Free energy of the Ising model with three-spin terms on the square-centred square–octagon lattice

The infinite square-centred square–octagon lattice has sites A to E in each cell (x,y). The bonds are A–B, A–C, A–D, A–E(0,−1), B–C, B–D(−1,0), B–E, C–D, C–E, D–E and their translates, where a bare letter means cell 0. Each site has a spin + or −, and δᵢⱼ is 1 for equal spins and 0 otherwise. Likewise uᵢ = 1 marks a + spin, and tᵢⱼₖ = 1 three spins whose product is +. The Boltzmann weight has a factor 2^δᵢⱼ for each bond and (5/2)^(tᵢⱼₖ) for each triangle of bonds. Z sums these weights on a box of N sites with free boundaries. Bound p = lim (ln Z)/N, which is −βf per site.

Bounds are rounded outwards (lower ones down, upper ones up), and the gaps between them come from the printed numbers.

Give the states +, − independent probabilities (81/82, 1/82) on A, B, D and E; (353/354, 1/354) on C. By Gibbs–Bogoliubov, p is at least any state's entropy plus its mean log weight, here 0.0566 + 1.9591 ln 2 + 0.7786 ln(5/2), so p ≥ 2.1279.

Order the sites by y, then x, then letter, and write the weight as a product of one factor W per site, which depends on that site and on a few earlier ones, its shield. Summing over the last site turns its W into a number R(shield), and so on backwards, so each site multiplies Z by between min R and max R. Moving a positive factor from some sites in one W to their translates in another leaves p unchanged, and can make R more even. Each site is numbered 0, and its shield 1, 2, … is the first k of its list, but always includes those before the semicolon, with which it interacts.
A: E(0,−1); D(−1,0), E(1,−1), E(−1,0), E(2,−1), E(3,−1), E(−2,0), E(4,−1)
B: A, D(−1,0); E(1,−1), E(−1,0), E(2,−1), E(−2,0), E(3,−1), E(−3,0)
C: B, A; E(1,−1), E(−1,0), E(2,−1), E(−2,0), E(3,−1), E(−3,0)
D: C, A; B, E(1,−1), E(2,−1), E(−1,0), E(3,−1), E(−2,0)
E: D, C, B; E(−1,0), E(−2,0), E(1,−1), E(2,−1), E(−3,0)

With nothing moved, only the sites that interact with site 0 matter.
A: W = 2^δ₀₁, and R = 2 + 1 = 3 always.
B: W = 2^(δ₀₁ + δ₀₂), so R(++) = R(−−) = 4 + 1 = 5, R(+−) = R(−+) = 2×2 = 4.
C: W = 2^(δ₀₁ + δ₀₂) · (5/2)^(t₀₁₂), so R(++) = 10 + 1 = 11, R(+−) = R(−+) = 2 + 5 = 7, R(−−) = 5/2 + 4 = 13/2.
D: W = 2^(δ₀₁ + δ₀₂) · (5/2)^(t₀₁₂), so R(++) = 10 + 1 = 11, R(+−) = R(−+) = 2 + 5 = 7, R(−−) = 5/2 + 4 = 13/2.
E: W = 2^(δ₀₁ + δ₀₂ + δ₀₃) · (5/2)^(t₀₁₂ + t₀₂₃), so R(+++) = 50 + 1 = 51, R(+−+) = 4 + 25/2 = 33/2, R(−+−) = 2 + 25 = 27, R(−−−) = 25/4 + 8 = 57/4, and otherwise R = 15.
Hence 3 × 4 × 13/2 × 13/2 × 57/4 ≤ e^(5p) ≤ 3 × 5 × 11 × 11 × 51, and 1.777 ≤ p ≤ 2.288.

At k = 1, move factors from 1,2 of C to 0,1 of B; 1,2 of D to 0,2 of C; 1 of A to 0 of E; 2 of C to 0 of A; 1 of C to 0 of B; 2 of D to 0 of A and 1 of D to 0 of C.
A: W = 2^δ₀₁ · (5/6)^u₁ · (7/5)^u₀ · (4/3)^u₀, so R(+) = 28/9 + 5/6 = 71/18, R(−) = 28/15 + 2 = 58/15.
B: W = 2^(δ₀₁ + δ₀₂) · (7/5)^δ₀₁ · (3/2)^u₀, so R(++) = 42/5 + 1 = 47/5, R(+−) = 21/5 + 2 = 31/5, R(−+) = 3 + 14/5 = 29/5, R(−−) = 3/2 + 28/5 = 71/10.
C: W = 2^(δ₀₁ + δ₀₂) · (5/2)^(t₀₁₂) · (5/7)^(u₂ + δ₁₂) · (6/5)^δ₀₂ · (2/3)^u₁ · (4/3)^u₀, so R(++) = 800/147 + 50/147 = 850/147, R(+−) = 16/9 + 4 = 52/9, R(−+) = 16/7 + 25/7 = 41/7, R(−−) = 50/21 + 24/7 = 122/21.
D: W = 2^(δ₀₁ + δ₀₂) · (5/2)^(t₀₁₂) · (5/6)^δ₁₂ · (3/4)^(u₁ + u₂), so R(++) = 75/16 + 15/32 = 165/32, R(+−) = R(−+) = 3/2 + 15/4 = 21/4, R(−−) = 25/12 + 10/3 = 65/12.
E: W = 2^(δ₀₁ + δ₀₂ + δ₀₃) · (5/2)^(t₀₁₂ + t₀₂₃) · (6/5)^u₀, so R(+++) = 60 + 1 = 61, R(++−) = R(−++) = 12 + 5 = 17, R(+−+) = 24/5 + 25/2 = 173/10, R(+−−) = R(−−+) = 6 + 10 = 16, R(−+−) = 12/5 + 25 = 137/5, R(−−−) = 15/2 + 8 = 31/2.
Hence 58/15 × 29/5 × 52/9 × 165/32 × 31/2 ≤ e^(5p) ≤ 71/18 × 47/5 × 41/7 × 65/12 × 61, and 1.849 ≤ p ≤ 2.237.

Next, arbitrary moved factors are optimized for each side separately, the lower one by a local search. The upper bound is then the Markov entropy decomposition, which replaces the entropy per site by that of a site given its shield. Gaps are relative to Δ = p − 1.7528, the gain over uniformly random states, which is 0.387 at the midpoint of the best bounds.
k | shield states | p ≥ | p ≤ | gap/Δ | time
1 | 22 | 2.138 | 2.159 | 5.4% | 0.2 s
2 | 24 | 2.138 | 2.150 | 3.1% | 0.2 s
3 | 40 | 2.1398 | 2.1410 | 0.31% | 0.2 s
4 | 80 | 2.139901 | 2.139953 | 0.013% | 0.3 s
5 | 160 | 2.1399031 | 2.1399126 | 0.0025% | 0.4 s
6 | 320 | 2.1399040 | 2.1399064 | 0.00062% | 0.8 s
7 | 640 | 2.13990419 | 2.13990451 | 8.3×10⁻⁵% | 3 s
8 | 1,280 | 2.139904221 | 2.139904322 | 2.6×10⁻⁵% | 9 s

At k = 6, the upper bound is 2.288 with nothing moved, 2.1813 with one-site factors, 2.14663 with pairs, 2.1399104 with triples and 2.1399064 with four-site factors, as with all factors.

The local distribution that attains the k = 8 upper bound has, uncertified, ⟨δᵢⱼ⟩ = 0.944 and ⟨tᵢⱼₖ⟩ = 0.951, against 0.980 and 0.973 in the product state. With the weight (5/2)^(tᵢⱼₖ) changed to w^(tᵢⱼₖ), the bounds on p are these.
w | product state ≥ | k = 6 ≥ | k = 6 ≤
4/3 | 1.653 | 1.69446 | 1.69461
5/3 | 1.816 | 1.841906 | 1.841935
2 | 1.954 | 1.9727416 | 1.9727500
5/2 | 2.127 | 2.1399040 | 2.1399064
3 | 2.270 | 2.27993945 | 2.27994037
4 | 2.498 | 2.50453263 | 2.50453294
6 | 2.820 | 2.82508119 | 2.82508131